Example 1. Bounds on the energy as Mn–O2, Mn–O3 and Mn–O4 change: MnO₃⁺ (singlet), in the valence orbitals of 6-31G

MnO₃⁺, trigonal planar at the metal. Its nuclei are fixed at these points, in Å:
Mn 0 0 0
O2 0 0 1.59
O3 1.377 0 −0.795
O4 −1.377 0 −0.795
We keep 24 electrons in 18 localized RHF/6-31G valence orbitals, freeze 24 core electrons and leave out everything beyond the span of the intrinsic atomic orbitals (built on a minimal ANO-RCC basis, with no 4p shell on Mn). They are 12 filled and 6 empty valence. We vary Mn–O2, Mn–O3 and Mn–O4, and find the orbitals anew at each point.

At each point H is the Hamiltonian in those orbitals, defined by its integrals rounded to doubles, and E₀ is its lowest singlet energy, in this finite basis and not the continuum. Energies are in millihartree, measured from −1373.25495 hartree. Hartree–Fock means the solution that our iterations reach, which need not be the lowest. Bounds are proved, rounding errors included, and other numbers are only computed. The bounds are rounded outwards, and the windows between them come from the printed numbers. A solve can stop short of its optimum, usually by under 0.1 millihartree, so two solves of the same program can differ slightly.

A lower bound L comes from a semidefinite program that writes H − L as a sum of squares, plus terms that vanish at this electron number and spin. The P, Q and G conditions supply the squares O†O in which O is a sum of terms a_p a_q (P), of terms a†_p a†_q (Q), or of terms a†_p a_q and a constant (G). The T2′ condition supplies (C + u)†(C + u) + (C + v)(C + v)†, whose three-body parts cancel. Here C is a sum of cubic terms a†_p a_q a_r, and u and v are sums of single annihilators. The T1 condition supplies C†C + CC† with C a sum of terms a_p a_q a_r. For a singlet, T1 and T2′ each split by the spin of C, into a doublet and a quartet part. The quartet part of T2′ has no u or v, so it is plain T2. The dual program minimizes the energy over one- and two-electron density matrices that give the vanishing terms a zero mean and no allowed square a negative one. No real state need have these relaxed density matrices. A square's mean is a quadratic form in its coefficients, so each condition says that this form's matrix has no negative eigenvalue. To write it, we normal-order the terms with respect to Hartree–Fock, and count distinct products of spin-orbital operators as orthonormal.

In the tables of lower bounds, each row adds its own conditions to P, Q and G. T2′ there means its doublet part. Some rows restrict the index triples pqr of C, but not u and v. Occupied means filled in Hartree–Fock. Before the bound comes the lowest eigenvalue of the added matrix at the relaxed density matrices of P, Q and G (in the last row, of T1 and the T2 quartet at those of T2′), in thousandths. A negative eigenvalue is a violation, and any above −0.05 is shown as 0. The charge is the net charge of O2, O3 and O4, from intrinsic atomic orbitals (built on a minimal ANO-RCC basis, with no 4p shell on Mn), with each outer orbital counted on its own atom.

Upper bounds come from selected-CI trial states of up to about a million determinants. For each state we try two or more choices of orbitals and starting point, suggested by a rough solve with the whole T2′ doublet, and keep the most promising. The number in brackets after each upper bound is the state's second-order perturbation correction, which estimates how far the bound is from the truth, unless the search has missed a lower state. Where a second-order correction has too many terms to sum, we estimate it from a random sample of them. After the rough solve, each solve starts near the trial state's density matrices or from an earlier solution, so a relaxed value that hardly affects the lower bound can stay too close to the trial state's.

To gauge the correlation, we look at some of the strongest pair excitations, which move both electrons of a filled orbital i to an empty one a. Each couples to Hartree–Fock by K = (ia|ia) and lies Δ above it, so mixing in that one alone changes the energy by Δ/2 − √(Δ²/4 + K²). We also test some standard approximations, for the same H, against the bounds, and round them towards the bounds. The Hartree–Fock and coupled-cluster equations have several solutions, and we give the ones that our iterations reach. Our Hartree–Fock solution need not be the lowest, and the approximations' errors depend on it. We seek an unrestricted Hartree–Fock solution from ten random starts, go on with the most promising, and give it wherever it converges to more than 0.1 below the restricted one. We discard a search that doesn't converge, even if it has already gone far lower.

At 1.59 Å.
Hartree–Fock gives 0.0. Our unrestricted search doesn't converge to a solution more than 0.1 lower here, so we discard it, however low it has gone.
Pair excitations: d(Mn) + p(O2) + p(O3) + p(O4) → d(Mn) − p(O2) has K = 101 and Δ = 691, which give −14.5; d(Mn) + p(O2) + p(O3) + p(O4) → π*(Mn–O4) has K = 92 and Δ = 713, which give −11.7.
Approximations: MP2 −361.4, CCSD −513.7, CCSD(T) −587.5.
The trial state has the natural occupations …, 1.84, 1.82, 0.25, 0.25, … and the charge −0.59, and gives E₀ ≤ −573.3 (−11.3).
conditions | T2′ triples | lowest eigenvalue | E₀ ≥ | window | relaxed charge
P, Q and G alone | 0 | – | −726.5 | 153.2 | −0.49
T1 | – | −35.5 | −709.2 | 135.9 | −0.49
T2 quartet | – | −39.1 | −705.0 | 131.7 | −0.51
T2′ with p empty and q and r occupied, or the reverse | 1296 | −44.8 | −721.1 | 147.8 | −0.49
T2′ with p occupied | 3888 | −79.1 | −665.6 | 92.3 | −0.53
T2′ with at least one index occupied | 5616 | −129.9 | −628.8 | 55.5 | −0.56
T2′ in full | 5832 | −134.8 | −619.1 | 45.8 | −0.57
T2′, T1 and the T2 quartet | – | 0 | −619.1 | 45.8 | −0.57
Too high: MP2 by at least 211.9 and CCSD by at least 59.6. Between the bounds or within 0.1 of them: CCSD(T).

At 1.85 Å, where the nuclei that differ from the full geometry above are at O2 0 0 1.85; O3 1.602 0 −0.925; O4 −1.602 0 −0.925.
Hartree–Fock gives −2.0. Our unrestricted search doesn't converge to a solution more than 0.1 lower here, so we discard it, however low it has gone.
Pair excitations: π(Mn–O4) → π*(Mn–O4) has K = 98 and Δ = 837, which give −11.3; s(O2) → π*(Mn–O2) has K = 129 and Δ = 1517, which give −10.9.
Approximations: MP2 −148.7, CCSD −465.2, CCSD(T) −683.2.
The trial state has the natural occupations …, 1.58, 1.07, 1.01, 0.53, … and the charge −0.47, and gives E₀ ≤ −537.8 (−15.0).
conditions | T2′ triples | lowest eigenvalue | E₀ ≥ | window | relaxed charge
P, Q and G alone | 0 | – | −736.9 | 199.1 | −0.43
T1 | – | −57.1 | −717.5 | 179.7 | −0.43
T2 quartet | – | −57.4 | −717.6 | 179.8 | −0.44
T2′ with p empty and q and r occupied, or the reverse | 1296 | −49.8 | −735.6 | 197.8 | −0.43
T2′ with p occupied | 3888 | −142.9 | −684.5 | 146.7 | −0.45
T2′ with at least one index occupied | 5616 | −222.8 | −648.2 | 110.4 | −0.47
T2′ in full | 5832 | −232.0 | −635.3 | 97.5 | −0.48
T2′, T1 and the T2 quartet | – | 0 | −635.3 | 97.5 | −0.48
Too low: CCSD(T) by at least 47.9. Too high: MP2 by at least 389.1 and CCSD by at least 72.6.

At 2.20 Å, where the nuclei that differ from the full geometry above are at O2 0 0 2.2; O3 1.905 0 −1.1; O4 −1.905 0 −1.1.
Hartree–Fock gives 45.1. Our unrestricted search doesn't converge to a solution more than 0.1 lower here, so we discard it, however low it has gone.
Pair excitations: p′(O2) → p′′(O2) has K = 38 and Δ = 24, which give −27.8; p′(O4) → p′′(O4) has K = 38 and Δ = 25, which give −27.5.
Approximations: MP2 −21.8. Our CCSD iterations don't converge.
The trial state has the natural occupations …, 1.11, 1.00, 1.00, 0.90, … and the charge −0.23, and gives E₀ ≤ −505.3 (−9.3).
conditions | T2′ triples | lowest eigenvalue | E₀ ≥ | window | relaxed charge
P, Q and G alone | 0 | – | −661.9 | 156.6 | −0.33
T1 | – | −75.8 | −650.9 | 145.6 | −0.35
T2 quartet | – | −94.0 | −654.4 | 149.1 | −0.36
T2′ with p empty and q and r occupied, or the reverse | 1296 | −33.3 | −661.2 | 155.9 | −0.33
T2′ with p occupied | 3888 | −211.7 | −640.0 | 134.7 | −0.38
T2′ with at least one index occupied | 5616 | −302.9 | −620.0 | 114.7 | −0.43
T2′ in full | 5832 | −317.0 | −613.9 | 108.6 | −0.46
T2′, T1 and the T2 quartet | – | 0 | −613.9 | 108.6 | −0.46
Too high: MP2 by at least 483.5.

At 2.65 Å, where the nuclei that differ from the full geometry above are at O2 0 0 2.65; O3 2.295 0 −1.325; O4 −2.295 0 −1.325.
Hartree–Fock gives 78.0. Our unrestricted search doesn't converge to a solution more than 0.1 lower here, so we discard it, however low it has gone.
Pair excitations: p(O2) → p′(O2) has K = 40 and Δ = 3, which give −38.5; p(O3) → p′′(O3) has K = 39 and Δ = 23, which give −29.2.
Approximations: MP2 36.3. Our CCSD iterations don't converge.
The trial state has the natural occupations …, 1.02, 1.00, 1.00, 0.98, … and the charge −0.01, and gives E₀ ≤ −515.2 (−0.02).
conditions | T2′ triples | lowest eigenvalue | E₀ ≥ | window | relaxed charge
P, Q and G alone | 0 | – | −586.5 | 71.3 | −0.23
T1 | – | −125.3 | −581.2 | 66.0 | −0.26
T2 quartet | – | −123.0 | −583.7 | 68.5 | −0.26
T2′ with p empty and q and r occupied, or the reverse | 1296 | −51.8 | −586.3 | 71.1 | −0.23
T2′ with p occupied | 3888 | −227.4 | −577.7 | 62.5 | −0.30
T2′ with at least one index occupied | 5616 | −355.0 | −562.5 | 47.3 | −0.36
T2′ in full | 5832 | −388.1 | −559.4 | 44.2 | −0.38
T2′, T1 and the T2 quartet | – | −1.0 | −559.4 | 44.2 | −0.38
Too high: MP2 by at least 551.5.

The best bounds put the energy relative to 1.59 Å in these intervals.
point | at least | at most
1.85 Å | −62.0 | 81.3
2.20 Å | −40.6 | 113.8
2.65 Å | 13.9 | 103.9
They prove that the lowest of these points is 1.59 Å, 1.85 Å or 2.20 Å, but don't decide which.

We also try 3.15 Å and 3.85 Å, but leave them out because a calculation for a lower bound doesn't converge there.

Example 2. Bounds on the energy as N2–N3 changes: hydrazoic acid, in 6-31G

The definitions and methods carry over from above, with every symbol now referring to this example.

Hydrazoic acid (HN₃, SMILES N=[N+]=[N-], with its heavy atoms numbered from the left). Its nuclei are fixed at these points, in Å:
N1 0.136 −1.073 0
N2 −0.043 0.1 0
N3 −0.003 1.22 0
H −0.623 −1.731 0
We keep 16 electrons in 26 localized RHF/6-31G orbitals, and freeze 6 core electrons. They are 8 filled, 5 empty valence and 13 outer. We vary N2–N3, and find the orbitals anew at each point.

Energies are in millihartree, measured from −163.72361 hartree.

In the tables of lower bounds, each row adds its own conditions to P, Q and G. Occupied means filled in Hartree–Fock, and outer orbitals are the empty ones beyond the valence shells. Before the bound comes the lowest eigenvalue of the added matrix at the relaxed density matrices of P, Q and G, in thousandths. The charge is the net charge of N3, from intrinsic atomic orbitals (built on a minimal ANO-RCC basis), with each outer orbital counted on its own atom.

Our Hartree–Fock solution need not be the lowest, and the approximations' errors depend on it. A leading U means that the method starts from unrestricted Hartree–Fock. Such a method mixes spins, so it may describe a lower state of another spin.

At 1.12 Å.
Hartree–Fock gives 0.0, and unrestricted −0.8 with ⟨S²⟩ = 0.21.
Pair excitations: π(N2–N3) → π*(N2–N3) has K = 163 and Δ = 1029, which give −25.2; πz(N2–N3) → πz*(N1–N2–N3) has K = 145 and Δ = 1054, which give −19.6.
Approximations: MP2 −364.7, CCSD −351.6, CCSD(T) −368.1, UMP2 −344.4, UCCSD −351.4, UCCSD(T) −367.0.
The trial state has the natural occupations …, 1.91, 1.91, 0.11, 0.10, … and the charge −0.18, and gives E₀ ≤ −366.7 (−3.8).
conditions | T2′ triples | lowest eigenvalue | E₀ ≥ | window | relaxed charge
P, Q and G alone | 0 | – | −474.5 | 107.8 | −0.18
T1 | – | −13.7 | −444.6 | 77.9 | −0.18
T2′ with p occupied | 5408 | −29.2 | −419.4 | 52.7 | −0.18
T2′ with no outer index | 2197 | −32.4 | −445.8 | 79.1 | −0.17
T2′ in full | 17576 | −42.2 | −374.7 | 8.0 | −0.18
Too high: MP2 by at least 2.0, CCSD by at least 15.1, UMP2 by at least 22.3 and UCCSD by at least 15.3. Between the bounds or within 0.1 of them: CCSD(T) and UCCSD(T).

At 1.30 Å, where the nuclei that differ from the full geometry above are at N3 0.003 1.399 0.
Hartree–Fock gives 48.3, and unrestricted 18.7 with ⟨S²⟩ = 1.13.
Pair excitations: π(N2–N3) → π*(N2–N3) has K = 158 and Δ = 823, which give −29.3; πz(N1–N2) → πz*(N1–N2–N3) has K = 149 and Δ = 893, which give −24.2.
Approximations: MP2 −344.1, CCSD −335.5, CCSD(T) −358.3, UMP2 −273.2, UCCSD −333.9, UCCSD(T) −352.3.
The trial state has the natural occupations …, 1.88, 1.87, 0.14, 0.14, … and the charge −0.20, and gives E₀ ≤ −356.4 (−5.2).
conditions | T2′ triples | lowest eigenvalue | E₀ ≥ | window | relaxed charge
P, Q and G alone | 0 | – | −474.7 | 118.3 | −0.19
T1 | – | −16.1 | −444.9 | 88.5 | −0.19
T2′ with p occupied | 5408 | −34.9 | −419.7 | 63.3 | −0.19
T2′ with no outer index | 2197 | −39.2 | −443.2 | 86.8 | −0.19
T2′ in full | 17576 | −49.8 | −367.3 | 10.9 | −0.20
Too high: MP2 by at least 12.3, CCSD by at least 20.9, UMP2 by at least 83.2, UCCSD by at least 22.5 and UCCSD(T) by at least 4.1. Between the bounds or within 0.1 of them: CCSD(T).

At 1.50 Å, where the nuclei that differ from the full geometry above are at N3 0.011 1.6 0.
Hartree–Fock gives 128.0, and unrestricted 68.1 with ⟨S²⟩ = 1.58.
Pair excitations: πz(N1–N2) → πz*(N1–N2) has K = 171 and Δ = 797, which give −35.1; π(N2–N3) → π*(N2–N3) has K = 152 and Δ = 702, which give −31.5.
Approximations: MP2 −252.0, CCSD −271.8, CCSD(T) −300.6, UMP2 −206.4, UCCSD −268.2, UCCSD(T) −289.7.
The trial state has the natural occupations …, 1.86, 1.81, 0.21, 0.17, … and the charge −0.19, and gives E₀ ≤ −294.9 (−9.1).
conditions | T2′ triples | lowest eigenvalue | E₀ ≥ | window | relaxed charge
P, Q and G alone | 0 | – | −426.4 | 131.5 | −0.18
T1 | – | −17.3 | −396.7 | 101.8 | −0.18
T2′ with p occupied | 5408 | −44.1 | −372.8 | 77.9 | −0.18
T2′ with no outer index | 2197 | −44.8 | −392.5 | 97.6 | −0.17
T2′ in full | 17576 | −56.7 | −311.8 | 16.9 | −0.19
Too high: MP2 by at least 42.9, CCSD by at least 23.1, UMP2 by at least 88.5, UCCSD by at least 26.7 and UCCSD(T) by at least 5.2. Between the bounds or within 0.1 of them: CCSD(T).

At 1.80 Å, where the nuclei that differ from the full geometry above are at N3 0.021 1.899 0.
Hartree–Fock gives 212.4, and unrestricted 99.2 with ⟨S²⟩ = 1.74.
Pair excitations: π(N2–N3) → π*(N2–N3) has K = 160 and Δ = 472, which give −49.1; πz(N1–N2) → πz*(N1–N2) has K = 178 and Δ = 766, which give −39.3.
Approximations: MP2 −171.3, CCSD −192.1, CCSD(T) −224.9, UMP2 −139.7, UCCSD −197.4, UCCSD(T) −213.0.
The trial state has the natural occupations …, 1.89, 1.66, 0.36, 0.16, … and the charge −0.17, and gives E₀ ≤ −220.6 (−8.0).
conditions | T2′ triples | lowest eigenvalue | E₀ ≥ | window | relaxed charge
P, Q and G alone | 0 | – | −363.1 | 142.5 | −0.13
T1 | – | −27.7 | −331.3 | 110.7 | −0.14
T2′ with p occupied | 5408 | −56.1 | −312.8 | 92.2 | −0.12
T2′ with no outer index | 2197 | −48.9 | −327.8 | 107.2 | −0.13
T2′ in full | 17576 | −70.0 | −241.6 | 21.0 | −0.15
Too high: MP2 by at least 49.3, CCSD by at least 28.5, UMP2 by at least 80.9, UCCSD by at least 23.2 and UCCSD(T) by at least 7.6. Between the bounds or within 0.1 of them: CCSD(T).

At 2.10 Å, where the nuclei that differ from the full geometry above are at N3 0.032 2.198 0.
Hartree–Fock gives 261.3. Our unrestricted search doesn't converge to a solution more than 0.1 lower here, so we discard it, however low it has gone.
Pair excitations: π(N2–N3) → π*(N1–N2–N3) has K = 188 and Δ = 319, which give −87.0; πz(N1–N2) → πz*(N1–N2) has K = 179 and Δ = 763, which give −39.9.
Approximations: MP2 −131.2, CCSD −153.7, CCSD(T) −190.5.
The trial state has the natural occupations …, 1.91, 1.40, 0.61, 0.11, … and the charge −0.12, and gives E₀ ≤ −184.8 (−5.1).
conditions | T2′ triples | lowest eigenvalue | E₀ ≥ | window | relaxed charge
P, Q and G alone | 0 | – | −324.1 | 139.3 | −0.10
T1 | – | −35.6 | −290.1 | 105.3 | −0.10
T2′ with p occupied | 5408 | −61.1 | −280.8 | 96.0 | −0.09
T2′ with no outer index | 2197 | −55.2 | −291.1 | 106.3 | −0.09
T2′ in full | 17576 | −79.1 | −205.8 | 21.0 | −0.10
Too high: MP2 by at least 53.6 and CCSD by at least 31.1. Between the bounds or within 0.1 of them: CCSD(T).

At 2.55 Å, where the nuclei that differ from the full geometry above are at N3 0.049 2.648 0.
Hartree–Fock gives 304.1. Our unrestricted search doesn't converge to a solution more than 0.1 lower here, so we discard it, however low it has gone.
Pair excitations: π(N2–N3) → π*(N1–N2–N3) has K = 198 and Δ = 251, which give −108.9; πz(N1–N2) → πz*(N1–N2) has K = 180 and Δ = 764, which give −40.3.
Approximations: MP2 −111.9, CCSD −135.4, CCSD(T) −187.7.
The trial state has the natural occupations …, 1.69, 1.15, 0.86, 0.30, … and the charge −0.03, and gives E₀ ≤ −170.9 (−6.9).
conditions | T2′ triples | lowest eigenvalue | E₀ ≥ | window | relaxed charge
P, Q and G alone | 0 | – | −295.1 | 124.2 | −0.08
T1 | – | −35.9 | −262.4 | 91.5 | −0.06
T2′ with p occupied | 5408 | −53.3 | −260.7 | 89.8 | −0.06
T2′ with no outer index | 2197 | −53.5 | −269.1 | 98.2 | −0.06
T2′ in full | 17576 | −73.7 | −191.4 | 20.5 | −0.06
Too high: MP2 by at least 59.0 and CCSD by at least 35.5. Between the bounds or within 0.1 of them: CCSD(T).

The best bounds put the energy relative to 1.12 Å in these intervals.
point | at least | at most
1.30 Å | −0.6 | 18.3
1.50 Å | 54.9 | 79.8
1.80 Å | 125.1 | 154.1
2.10 Å | 160.9 | 189.9
2.55 Å | 175.3 | 203.8
They prove that the lowest of these points is 1.12 Å or 1.30 Å, but don't decide which.

Example 3. Bounds on the energy as P2–H4 changes: diphosphene, in 3-21G

The definitions and methods carry over from above, with every symbol now referring to this example.

Diphosphene (H₂P₂, SMILES P=P, with its heavy atoms numbered from the left). Its nuclei are fixed at these points, in Å:
P1 0.12 −1.001 0
P2 −0.12 1.001 0
H3 −1.254 −1.284 0
H4 1.254 1.284 0
We keep 12 electrons in 20 localized RHF/3-21G orbitals, and freeze 20 core electrons. They are 6 filled, 4 empty valence and 10 outer. We vary P2–H4, and find the orbitals anew at each point.

Energies are in millihartree, measured from −679.09883 hartree.

We use the doublet part of T2′, in which C has spin ½ and is a sum of terms E_pq a_r, where E_pq = a†_p↑ a_q↑ + a†_p↓ a_q↓.

In the tables of lower bounds, each row adds its own conditions to P, Q and G. Occupied means filled in Hartree–Fock, and outer orbitals are the empty ones beyond the valence shells. Before the bound comes the lowest eigenvalue of the added matrix at the relaxed density matrices of P, Q and G, in thousandths.

Our Hartree–Fock solution need not be the lowest, and the approximations' errors depend on it. A leading U means that the method starts from unrestricted Hartree–Fock. Such a method mixes spins, so it may describe a lower state of another spin.

At 1.40 Å.
Hartree–Fock gives 0.0, and unrestricted −7.4 with ⟨S²⟩ = 0.47.
Pair excitations: πz(P1–P2) → πz*(P1–P2) has K = 103 and Δ = 332, which give −29.4; σ(P1–H3) → σ*(P1–H3) has K = 134 and Δ = 1286, which give −13.8.
Approximations: MP2 −128.0, CCSD −151.0, CCSD(T) −154.7, UMP2 −110.3, UCCSD −150.9, UCCSD(T) −154.4.
The trial state has the natural occupations …, 1.95, 1.88, 0.13, 0.05, …, and gives E₀ ≤ −155.5 (−0.18).
conditions | T2′ triples | lowest eigenvalue | E₀ ≥ | window
P, Q and G alone | 0 | – | −203.3 | 47.8
T2′ with q and r occupied | 720 | −17.4 | −186.9 | 31.4
T2′ with at most one outer index | 4000 | −28.0 | −163.6 | 8.1
T2′ in full | 8000 | −32.7 | −157.3 | 1.8
Too high: MP2 by at least 27.5, CCSD by at least 4.5, CCSD(T) by at least 0.8, UMP2 by at least 45.2, UCCSD by at least 4.6 and UCCSD(T) by at least 1.1.

At 1.65 Å, where the nuclei that differ from the full geometry above are at H4 1.495 1.333 0.
Hartree–Fock gives 12.4, and unrestricted 4.8 with ⟨S²⟩ = 0.48.
Pair excitations: πz(P1–P2) → πz*(P1–P2) has K = 103 and Δ = 332, which give −29.4; σ(P2–H4) → σ*(P2–H4) has K = 136 and Δ = 923, which give −19.6.
Approximations: MP2 −119.4, CCSD −144.2, CCSD(T) −148.2, UMP2 −101.1, UCCSD −144.1, UCCSD(T) −147.9.
The trial state has the natural occupations …, 1.94, 1.88, 0.13, 0.06, …, and gives E₀ ≤ −149.1 (−0.18).
conditions | T2′ triples | lowest eigenvalue | E₀ ≥ | window
P, Q and G alone | 0 | – | −197.7 | 48.6
T2′ with q and r occupied | 720 | −18.5 | −181.8 | 32.7
T2′ with at most one outer index | 4000 | −30.4 | −157.2 | 8.1
T2′ in full | 8000 | −34.6 | −151.0 | 1.9
Too high: MP2 by at least 29.7, CCSD by at least 4.9, CCSD(T) by at least 0.9, UMP2 by at least 48.0, UCCSD by at least 5.0 and UCCSD(T) by at least 1.2.

At 1.95 Å, where the nuclei that differ from the full geometry above are at H4 1.79 1.394 0.
Hartree–Fock gives 48.4, and unrestricted 36.1 with ⟨S²⟩ = 0.79.
Pair excitations: πz(P1–P2) → πz*(P1–P2) has K = 104 and Δ = 331, which give −30.0; σ(P2–H4) → σ*(P2–H4) has K = 138 and Δ = 628, which give −29.0.
Approximations: MP2 −89.3, CCSD −118.3, CCSD(T) −123.0, UMP2 −62.7, UCCSD −117.0, UCCSD(T) −121.5.
The trial state has the natural occupations …, 1.88, 1.88, 0.13, 0.12, …, and gives E₀ ≤ −123.9 (−0.20).
conditions | T2′ triples | lowest eigenvalue | E₀ ≥ | window
P, Q and G alone | 0 | – | −173.7 | 49.8
T2′ with q and r occupied | 720 | −20.3 | −158.6 | 34.7
T2′ with at most one outer index | 4000 | −33.8 | −132.3 | 8.4
T2′ in full | 8000 | −36.6 | −126.0 | 2.1
Too high: MP2 by at least 34.6, CCSD by at least 5.6, CCSD(T) by at least 0.9, UMP2 by at least 61.2, UCCSD by at least 6.9 and UCCSD(T) by at least 2.4.

At 2.30 Å, where the nuclei that differ from the full geometry above are at H4 2.132 1.464 0.
Hartree–Fock gives 95.5, and unrestricted 54.1 with ⟨S²⟩ = 1.26.
Pair excitations: σ(P2–H4) → σ*(P2–H4) has K = 142 and Δ = 418, which give −43.7; πz(P1–P2) → πz*(P1–P2) has K = 104 and Δ = 330, which give −30.0.
Approximations: MP2 −51.5, CCSD −87.9, CCSD(T) −94.1, UMP2 −33.1, UCCSD −84.8, UCCSD(T) −90.1.
The trial state has the natural occupations …, 1.87, 1.76, 0.24, 0.13, …, and gives E₀ ≤ −95.0 (−0.24).
conditions | T2′ triples | lowest eigenvalue | E₀ ≥ | window
P, Q and G alone | 0 | – | −146.4 | 51.4
T2′ with q and r occupied | 720 | −21.9 | −132.4 | 37.4
T2′ with at most one outer index | 4000 | −39.5 | −104.1 | 9.1
T2′ in full | 8000 | −41.3 | −97.5 | 2.5
Too high: MP2 by at least 43.5, CCSD by at least 7.1, CCSD(T) by at least 0.9, UMP2 by at least 61.9, UCCSD by at least 10.2 and UCCSD(T) by at least 4.9.

At 2.75 Å, where the nuclei that differ from the full geometry above are at H4 2.573 1.555 0.
Hartree–Fock gives 150.0, and unrestricted 61.0 with ⟨S²⟩ = 1.47.
Pair excitations: σ(P2–H4) → σ*(P2–H4) has K = 151 and Δ = 260, which give −69.3; πz(P1–P2) → πz*(P1–P2) has K = 104 and Δ = 329, which give −30.1.
Approximations: MP2 −13.0, CCSD −62.2, CCSD(T) −71.6, UMP2 −22.6, UCCSD −61.2, UCCSD(T) −65.5.
The trial state has the natural occupations …, 1.87, 1.53, 0.47, 0.13, …, and gives E₀ ≤ −71.6 (−0.29).
conditions | T2′ triples | lowest eigenvalue | E₀ ≥ | window
P, Q and G alone | 0 | – | −123.9 | 52.3
T2′ with q and r occupied | 720 | −21.7 | −111.9 | 40.3
T2′ with at most one outer index | 4000 | −46.1 | −81.5 | 9.9
T2′ in full | 8000 | −48.3 | −74.5 | 2.9
Too high: MP2 by at least 58.6, CCSD by at least 9.4, UMP2 by at least 49.0, UCCSD by at least 10.4 and UCCSD(T) by at least 6.1. Between the bounds or within 0.1 of them: CCSD(T).

At 3.40 Å, where the nuclei that differ from the full geometry above are at H4 3.21 1.687 0.
Hartree–Fock gives 207.9, and unrestricted 63.3 with ⟨S²⟩ = 1.54.
Pair excitations: σ(P2–H4) → σ*(P2–H4) has K = 166 and Δ = 143, which give −109.2; πz(P1–P2) → πz*(P1–P2) has K = 104 and Δ = 329, which give −30.1.
Approximations: MP2 12.8, CCSD −48.5, CCSD(T) −64.0, UMP2 −19.5, UCCSD −54.3, UCCSD(T) −57.6.
The trial state has the natural occupations …, 1.87, 1.24, 0.76, 0.14, …, and gives E₀ ≤ −60.2 (−0.43).
conditions | T2′ triples | lowest eigenvalue | E₀ ≥ | window
P, Q and G alone | 0 | – | −112.2 | 52.0
T2′ with q and r occupied | 720 | −18.5 | −102.0 | 41.8
T2′ with at most one outer index | 4000 | −46.6 | −70.7 | 10.5
T2′ in full | 8000 | −49.4 | −63.4 | 3.2
Too low: CCSD(T) by at least 0.6. Too high: MP2 by at least 73.0, CCSD by at least 11.7, UMP2 by at least 40.7, UCCSD by at least 5.9 and UCCSD(T) by at least 2.6.

The best bounds put the energy relative to 1.40 Å in these intervals.
point | at least | at most
1.65 Å | 4.5 | 8.2
1.95 Å | 29.5 | 33.4
2.30 Å | 58.0 | 62.3
2.75 Å | 81.0 | 85.7
3.40 Å | 92.1 | 97.1
They prove that 1.40 Å is the lowest of these points.